An acceptor in a spherical valence band

The Luttinger parameters are γ₁ = 1 and γ₂ = γ₃ = 0.2. With spin-3/2 matrices J, in effective atomic units, H = 0.75p² − 0.2(p·J)² − 1/r. Enclose E, the lowest level with total angular momentum F = 3/2 and even parity, in the 3D continuum.

Bounds are rounded outwards (lower ones down, upper ones up), and each ε up to which W ≥ 0 is proved is rounded down. Gaps and percentages come from the printed numbers.

The bands' inverse masses are 0.6 and 1.4. The kinetic energy is ½p·Gp for a 12×12 matrix G, whose symmetric choice has eigenvalues 0.2 (×4), 1.2 (×6) and 2 (×2). The momenta commute, so 0.4iε_abc J_c can be added to G_ab for free, which makes them 0.6 (×10) and 3 (×2).

The kinetic energy is at least 0.3p², and the sector's lowest Coulomb level has n = 1, so E ≥ −1/(2·0.6·1²) ≥ −0.8334. From above, the trial function e^(−λr) with nℓ = 1s has ⟨H⟩ = 0.5λ² − λ, and λ = 1 gives E ≤ −0.5.

To prove E ≥ ε, show that H − ε has no negative eigenvalue. For a share t of the kinetic energy, write H − ε = [t(p² + λ²)/2 − 1/r] + W. The bracket is diagonal in the Sturmians, which are Coulomb functions with the common exponent λ and ⟨1/r⟩ = 1. Its entries are tλn − 1, with n = radial nodes + ℓ + 1, so only the first few are negative. W is a sum of squares ‖Xψ‖². Projecting each Xψ on a few Sturmians can only lower it, and leaves a finite matrix (Bazley–Fox).

Take t = 0.59, λ = 1.45 and ε = −0.6203, so that W = ½p·(G − 0.59)p + 0.0000625. Drop the last term, which is positive. Let c₁ to c₁₀ be ψ's coefficients on (nℓ) = 1s, 2s, 3s, 3d, 4s, 4d, 5s, 5d, 6s, 6d. The bracket is nonnegative on all others, and on these it gives
  −0.1445c₁² + 0.711c₂² + 1.5665c₃² + 1.5665c₄² + 2.422c₅² + 2.422c₆² + 3.2775c₇² + 3.2775c₈² + 4.133c₉² + 4.133c₁₀².
Projected on n ≤ 5, the term in p·(G − t)p adds
  0.2888(c₁ + (31√2/68)c₂ − (3√3/34)c₃ + 1.650c₄ − (4/17)c₅ + 0.8983c₆ − (5√5/34)c₇ + 0.6002c₈ − (5√6/68)c₉ + 0.2940c₁₀)²
  + 0.4065(c₂ + (25√6/93)c₃ − 0.2031c₄ − (8√2/31)c₅ + 1.393c₆ − (5√10/31)c₇ + 0.9309c₈ − (5√3/31)c₉ + 0.4561c₁₀)²
  + 0.4794(c₃ − (4√10/41)c₄ + (3√3/10)c₅ − 0.2267c₆ − (√15/5)c₇ + (4√210/41)c₈ − (3√2/10)c₉ + 0.6926c₁₀)²
  + 0.04261(c₄ + 0.3839c₆ − 0.06498c₈ − 0.03183c₁₀)²
  + 0.4459(c₅ − (8√5/41)c₆ − (√6/3)c₉ + 1.333c₁₀)²
  + 0.04715(c₆ + 0.3991c₈ − 0.08292c₁₀)²
  + 0.04278(c₈ + (√6/4)c₁₀)²
  + 0.02493(c₁₀)².
The sum has the diagonal 0.144, 1.24, 2.23, 2.46, 3.07, 3.61, 3.70, 4.74, 4.56, 5.31. Eliminating c₁₀ down to c₁ gives the pivots 5.31, 4.47, 4.62, 3.56, 3.53, 2.88, 2.42, 1.97, 1.02, 0.027. With no negative pivots, E ≥ −0.6203.

Now every square is projected on n ≤ N + 1. The upper bound is Rayleigh–Ritz's on n ≤ N, with its own λ, and both are checked in interval arithmetic.
N | functions | λ | t | lower | upper | gap/binding | seconds, given λ
1 | 1 | 1.4 | 0.598 | −0.619 | −0.500 | 0.20 | 0.09
2 | 2 | 1.4 | 0.59 | −0.604 | −0.500 | 0.18 | 0.1
3 | 4 | 1.4 | 0.59 | −0.5932 | −0.5804 | 0.022 | 0.09
5 | 8 | 1.4 | 0.59 | −0.5882 | −0.58461 | 0.0061 | 0.09
7 | 12 | 1.4 | 0.59 | −0.5868 | −0.58514 | 0.0028 | 0.1
10 | 18 | 1.4 | 0.59 | −0.58596 | −0.585343 | 0.0011 | 0.1
14 | 26 | 1.4 | 0.59 | −0.58564 | −0.585392 | 4.2e-4 | 0.1
20 | 38 | 1.4 | 0.59 | −0.585493 | −0.5854026 | 1.5e-4 | 0.1
28 | 54 | 1.4 | 0.59 | −0.585440 | −0.5854043 | 6.1e-5 | 0.2
40 | 78 | 1.4 | 0.59 | −0.585418 | −0.5854046 | 2.3e-5 | 0.2
56 | 110 | 1.4 | 0.59 | −0.5854096 | −0.5854047 | 8.4e-6 | 0.4
80 | 158 | 1.4 | 0.59 | −0.5854065 | −0.5854047 | 3.1e-6 | 0.9
The binding energy obeys 0.5854047 ≤ −E ≤ 0.5854065, and relative gaps use its lower end. The earlier lower bounds fall short of the best upper one by 42% (heaviest mass) and 6.0% (the worked projection).

At N = 40 and λ = 1.4, a small t leaves more Sturmians with tλn < 1, and a large t makes W ≥ 0 fail sooner:
t | 1/(tλ) | W ≥ 0 is proved up to ε = | lower
0.06 | 11.9 | −0.0588 | −0.58606
0.1 | 7.14 | −0.0980 | −0.58570
0.3 | 2.38 | −0.2940 | −0.585468
0.59 | 1.21 | −0.5782 | −0.585418

The best Ritz function's moments (uncertified), with the first trial's in brackets, are ⟨1/r⟩ ≈ 1.17 (1.00), ⟨r⟩ ≈ 1.31 (1.50) and ⟨p²⟩ ≈ 1.58 (1.00). The weights of ℓ = 0 and 2 are 0.9307 and 0.0693.

Other levels, bounded the same way:
sector | level | lower | upper | level − E ≥ | ≤
F = 3/2, odd | 1 | −0.19693 | −0.19691 | 0.38847 | 0.38850
F = 5/2, odd | 1 | −0.14036 | −0.14034 | 0.44504 | 0.44507
F = 5/2, even | 1 | −0.08615 | −0.08614 | 0.49925 | 0.49927

Varying a factor on γ₂ and γ₃:
factor | binding at least | at most
0.3 | 0.50656 | 0.50661
0.6 | 0.52744 | 0.52745
0.9 | 0.56678 | 0.56680
1 | 0.58540 | 0.58541